Ground-state bootstrap of three coupled Kerr oscillators with two-photon driving

Bosonic modes a, b and c have, with no cut-off on the number of quanta,
  H = a†²a² − a†a − 0.5(a†² + a²) + b†²b² − b†b − 0.5(b†² + b²) + c†²c² − c†c − 0.5(c†² + c²) + 0.5(a†²b² + b†²a²) + 0.5(b†²c² + c†²b²) + 0.5(a†²c² + c†²a²).
Bound its lowest eigenvalue E₀ on both sides.

Bounds, including derived ones, are rounded outwards (lower ones down, upper ones up). Widths, growth factors and percentages come from the printed numbers, and keep two significant digits.

Means are taken in a ground state, averaged over c → −c, b → −b, a → −a, (b, c) → (c, b), (a, b) → (b, a) and complex conjugation, so they are real. The equations of motion are
  [a, H] = 2a†a² + a†b² + a†c² − a† − a
  [b, H] = b†a² + 2b†b² + b†c² − b† − b
  [c, H] = c†a² + c†b² + 2c†c² − c† − c
Stationarity, ⟨[O, H]⟩ = 0, gives
  O = a²: 4⟨a†a³⟩ + 2⟨a†ab²⟩ + 2⟨a†ac²⟩ − 2⟨a†a⟩ + ⟨b²⟩ + ⟨c²⟩ − 1 = 0
  O = b²: 2⟨b†a²b⟩ + 4⟨b†b³⟩ + 2⟨b†bc²⟩ + ⟨a²⟩ − 2⟨b†b⟩ + ⟨c²⟩ − 1 = 0
  O = c²: 2⟨c†a²c⟩ + 2⟨c†b²c⟩ + 4⟨c†c³⟩ + ⟨a²⟩ + ⟨b²⟩ − 2⟨c†c⟩ − 1 = 0
No operator lowers the ground energy, so ⟨O†[H, O]⟩ ≥ 0:
  O = a: −2⟨a†²a²⟩ − ⟨b†²a²⟩ − ⟨c†²a²⟩ + ⟨a²⟩ + ⟨a†a⟩ ≥ 0
  O = a†: 2⟨a†²a²⟩ + ⟨b†²a²⟩ + ⟨c†²a²⟩ − ⟨a²⟩ + 3⟨a†a⟩ − 1 ≥ 0
  O = a†a: −2⟨b†²a²⟩ − 2⟨c†²a²⟩ + 2⟨a²⟩ ≥ 0
  O = a†b: −⟨a†b†²a³⟩ + 2⟨a†²b†a²b⟩ + ⟨b†³a²b⟩ + ⟨b†c†²a²b⟩ − 2⟨a†b†²ab²⟩ − ⟨a†c†²ab²⟩ − ⟨b†a²b⟩ − ⟨b†²a²⟩ + ⟨a†ab²⟩ + 4⟨a†b†ab⟩ − 2⟨b†²b²⟩ − ⟨c†²b²⟩ + ⟨b²⟩ ≥ 0

With squares only, the optimum has ⟨(a†a − 1)(a†a − 2)⟩ = −0.22, which no whole number of quanta allows. Imposing the sign of such products, near the mean numbers that diagonalization gives for the Kerr modes and their total, closes 86% of its distance from the best upper bound found below.

By themselves, squares O†O with O above degree 2 add nothing, since their leading terms can't cancel. They count in the rows that impose both ⟨O†O⟩ ≥ 0 and ⟨O†[H, O]⟩ ≥ 0, which do not use the products. The table has the least and greatest ⟨H⟩ that the constraints allow, for all O up to a degree, from exactly checked semidefinite duals. The width between them is relative to 1.45, the best upper bound's gain over the best coherent state, whose energy is about −2.

constraints | free moments | lower | upper | width | seconds
squares only | 9 | −3.826 | none | — | 0.05
squares and such products | 9 | −3.501 | none | — | 0.1
both, degree 2 | 13 | −3.826 | −0.74 | 2.1 | 0.2
both, degree 3 | 41 | −3.82 | −1.68 | 1.5 | 0.8
both, degree 4 | 90 | −3.44965251 | −3.44925 | 2.8×10⁻⁴ | 6

A trial state with 18 oscillator states a mode gives E₀ ≤ −3.44965243. With constraints left out at degree 4, and a looser tolerance that alone can cost up to 2×10⁻⁸, each bound's distance from the opposite end of the best interval, [−3.44965251, −3.44965243], grows by the factor in brackets:

restriction | lower | upper
O above degree 2 only annihilates | −3.82 (×4.6×10⁶) | −1.05 (×6000)
O above degree 2 has at most one creation operator | −3.63 (×2.3×10⁶) | −2.89 (×1400)
no O above degree 2 mixes modes | −3.83 (×4.8×10⁶) | −0.74 (×6700)
⟨O†[H, O]⟩ ≥ 0 only to degree 3, stationarity kept | −3.44965252 (×1.1) | −3.44925 (×1.0)
⟨O†O⟩ only to degree 3 | −3.72 (×3.4×10⁶) | −1.98 (×3700)

With ⟨H⟩ at most the trial state's energy, the constraints bound other means, beside uncertified values.

mean of | certified at degree 4 | an optimum with squares only
a†a | [1.02990, 1.02991] | 1.51
a†²a² | [0.08994, 0.08996] | 0.81
a†² + a² | [0.59907, 0.59908] | 0.60
a†b†ab | [1.06099, 1.06100] | 2.30

The best coherent state, rounded to a = 1 + 0.2i, b = 1 and c = 0.2 − i, gives E₀ ≤ −1.998. On the Fock states |1, 1, 1⟩, |1, 1, 3⟩, |1, 3, 1⟩, |3, 1, 1⟩, |3, 1, 3⟩,
  H = [−3, −0.5√6, −0.5√6, −0.5√6, 0; −0.5√6, 1, 3, 3, −0.5√6; −0.5√6, 3, 1, 3, 0; −0.5√6, 3, 3, 1, −0.5√6; 0, −0.5√6, 0, −0.5√6, 5],
and the vector (1, 0.13, 0.1, 0.13, 0.04) gives E₀ ≤ −3.4418. The ratio ⟨a†²a²⟩/⟨a†a⟩² is in [0.0847, 0.0849], so the number distribution is narrower than Poisson's. The covariance of a†a and b†b is positive, in [0.000275, 0.000306].